The Hartree–Fock weight in β-propiolactone, from energy moments

β-Propiolactone, C₃H₄O₂, has the SMILES O=C1CCO1, whose order numbers its heavy atoms. The conformer taken has these (x, y, z) in Å and their images under x → −x: O1 (0, −0.14, 2.36), C2 (0, 0.05, 1.18), C3 (0, −0.77, −0.11), C4 (0, 0.61, −0.78), O5 (0, 1.27, 0.53), H on C3 (−0.89, −1.38, −0.25), H on C4 (−0.90, 0.87, −1.35). Ĥ is the Coulomb Hamiltonian of 26 electrons (12 more are frozen) in 15 orbitals: 7a′² 8a′² 9a′² 10a′² 1a″² 11a′² 12a′² 2a″² 3a″² 13a′² 14a′² 4a″² 15a′² of Hartree–Fock (RHF) in cc-pVDZ, and the lowest 2 of the 10 virtual combinations closest to the STO-3G space. Its rounded integrals define a finite-basis problem, not the continuum one. Energies are in mEh, with totals counted from E(RHF) = −265.657 Eh. The Fock levels are 7a′ −1379 (49% on O1), 8a′ −1058 (38% on C3), 9a′ −919 (35% on C4), 10a′ −759 (31% on O5), 1a″ −708 (26% on C4), 11a′ −697 (35% on O1), 12a′ −676 (44% on O1), 2a″ −574 (42% on H), 3a″ −565 (32% on O1), 13a′ −561 (25% on O1), 14a′ −522 (33% on O5), 4a″ −457 (43% on O5), 15a′ −444 (60% on O1), 5a″ 249 (59% on C2) and 16a′ 429 (52% on C4). Percentages are uncertified weights of orbitals on atoms (all H together) and, below, of vectors in excitations i → a of the RHF determinant (only the largest are listed).

ψ is the lowest of 2150 ¹A′ states (in Cs), with energy E₀. Bound w = |⟨Φ|ψ⟩|², for the RHF determinant Φ, from its Lanczos coefficients a_k (diagonal) and b_k, which encode its energy moments, and a sharp floor under the second level. Bounds are rounded outwards. Widths are taken from the printed bounds; other table entries, intermediate steps and diagnostics use unrounded values.

As exceptions, (V/D)², the share of the variance and the share of the slack come from the printed numbers.

The second ¹A′ level (75% 4a″ → 5a″), rounded down, is β = 375. A verified Cholesky factorization of Ĥ − β plus a rank-one term proves that only ψ lies below it (this step needs the whole matrix, and is not timed below). So w is Φ's whole weight below 375. These are the heaviest excitations in ψ, each with the norm V and mean energy D of its part of ĤΦ, and the first-order weight (V/D)² (all uncertified):
excitation | coupling V | energy D | (V/D)² | weight in ψ
4a″² → 5a″² | 77 | 999 | 0.0059 | 0.0058
3a″ 4a″ → 5a″² | 66 | 1173 | 0.0032 | 0.0056
3a″² → 5a″² | 78 | 1111 | 0.0049 | 0.0051
1a″ 3a″ → 5a″² | 55 | 1413 | 0.0015 | 0.0019
4a″ 15a′ → 5a″ 16a′ | 44 | 1013 | 0.0019 | 0.0016

Their V² make up 40% of the variance, b₁² = 231.88². With a₁ = 0, Cantelli's inequality gives w ≥ 375²/(375² + 231.88²) ≈ 0.723. Next, a₂ = 1508.02, so the Ritz values are 754.01 ∓ √(754.01² + 231.88²) = −34.85 and 1542.87. As E₀ is below the first, averaging (Ĥ − 1542.87)² in Φ gives w ≤ (231.88² + 1542.87²)/1577.72² ≈ 0.978 (Gauss). For the other side, the pivots of the Lanczos matrix minus β start from d₁ = −375, with d₂ = 1508.02 − 375 + 231.88²/375 = 1276.4. Closing the chain with a* = β + b₂²/d₂ = 375 + 619.69²/1276.4 = 675.9 makes β an eigenvalue, with the levels −52.1, 375 and 1861 (Gauss–Radau) and the lowest eigenvector (1, −0.2246, 0.1912). No spectrum with these moments has less weight below β (Chebyshev–Markov–Stieltjes), so w ≥ 1/(1 + 0.2246² + 0.1912²) ≈ 0.919.

Repeating this for 9 steps (34 ms to find a_k and b_k), the lowest levels also enclose E₀ (Lehmann, Ritz). The last column uses the uncertified w = 0.96496:
k | a_k | b_k | d_k | a* | E₀ ≥ | E₀ ≤ | w ≥ | w ≤ | width/(1 − w)
1 | 0 | 232 | −375 | 232 | −143.4 | 0 | 0.723 | 1 | 7.9
2 | 1508 | 620 | 1276 | 676 | −52.1 | −34.8 | 0.919 | 0.978 | 1.7
3 | 2183 | 1021 | 1507 | 1067 | −43.0 | −39.1 | 0.953 | 0.971 | 0.51
4 | 2909 | 1409 | 1842 | 1453 | −41.2 | −40.0 | 0.9615 | 0.9676 | 0.17
5 | 2949 | 1460 | 1496 | 1800 | −40.80 | −40.39 | 0.9636 | 0.9662 | 0.074
6 | 3335 | 1328 | 1535 | 1524 | −40.67 | −40.53 | 0.96445 | 0.96544 | 0.028
7 | 2911 | 1237 | 1387 | 1478 | −40.627 | −40.586 | 0.96476 | 0.96512 | 0.010
8 | 2927 | 1043 | 1449 | 1126 | −40.6111 | −40.6010 | 0.96489 | 0.96501 | 0.0034
9 | 2716 | 1261 | 1590 | 1374 | −40.6070 | −40.6040 | 0.964941 | 0.964976 | 0.0010

At k = 3, 66% of the slack is in the lower bound, whose spectrum puts 0.026 at 375. The true second level has 0.00053, and the heaviest excited levels have 0.0036 at 481 (67% 3a″ → 5a″), 0.0020 at 1003 (15% 3a″² → 5a″²) and 0.0023 at 1023 (22% 1a″ 15a′ → 5a″ 16a′), uncertified. Lowering β to 167 or 43 would leave w ≥ 0.916 or 0.739. Knowing E₀ = −40.61 would give Eckart's w ≥ 375/415.61 ≈ 0.902, and Gordon's w ≤ 1/(1 + (40.61/231.88)²) ≈ 0.971, and then [0.9575, 0.9665] at k = 2, [0.9634, 0.9656] at k = 3 and [0.96448, 0.96514] at k = 4.

Varying O1–C2 (moving its two sides rigidly), with new orbitals each time:
O1–C2 | b₁ | a₂ | b₂ | β | w ≥ (Cantelli) | w at k = 2 | w later | heaviest excitation
1.00 Å | 242 | 1721 | 610 | 459 | 0.782 | [0.945, 0.982] | [0.9736, 0.9758] at k = 4 | 0.33% 1a″ 2a″ → 5a″²
1.20 Å | 232 | 1508 | 620 | 375 | 0.723 | [0.919, 0.978] | [0.9636, 0.9662] at k = 5 | 0.58% 4a″² → 5a″²
1.40 Å | 221 | 1433 | 640 | 281 | 0.617 | [0.883, 0.978] | [0.9540, 0.9578] at k = 6 | 1.7% 4a″² → 5a″²
1.60 Å | 286 | 1462 | 688 | 141 | 0.195 | [0.657, 0.966] | [0.8928, 0.8964] at k = 8 | 3.2% 4a″ → 5a″
1.90 Å | 246 | 1294 | 573 | 30 | 0.014 | [0.313, 0.968] | [0.7061, 0.7110] at k = 11 | 12% 4a″ → 5a″

So w falls at each step from 1.00 Å to 1.90 Å.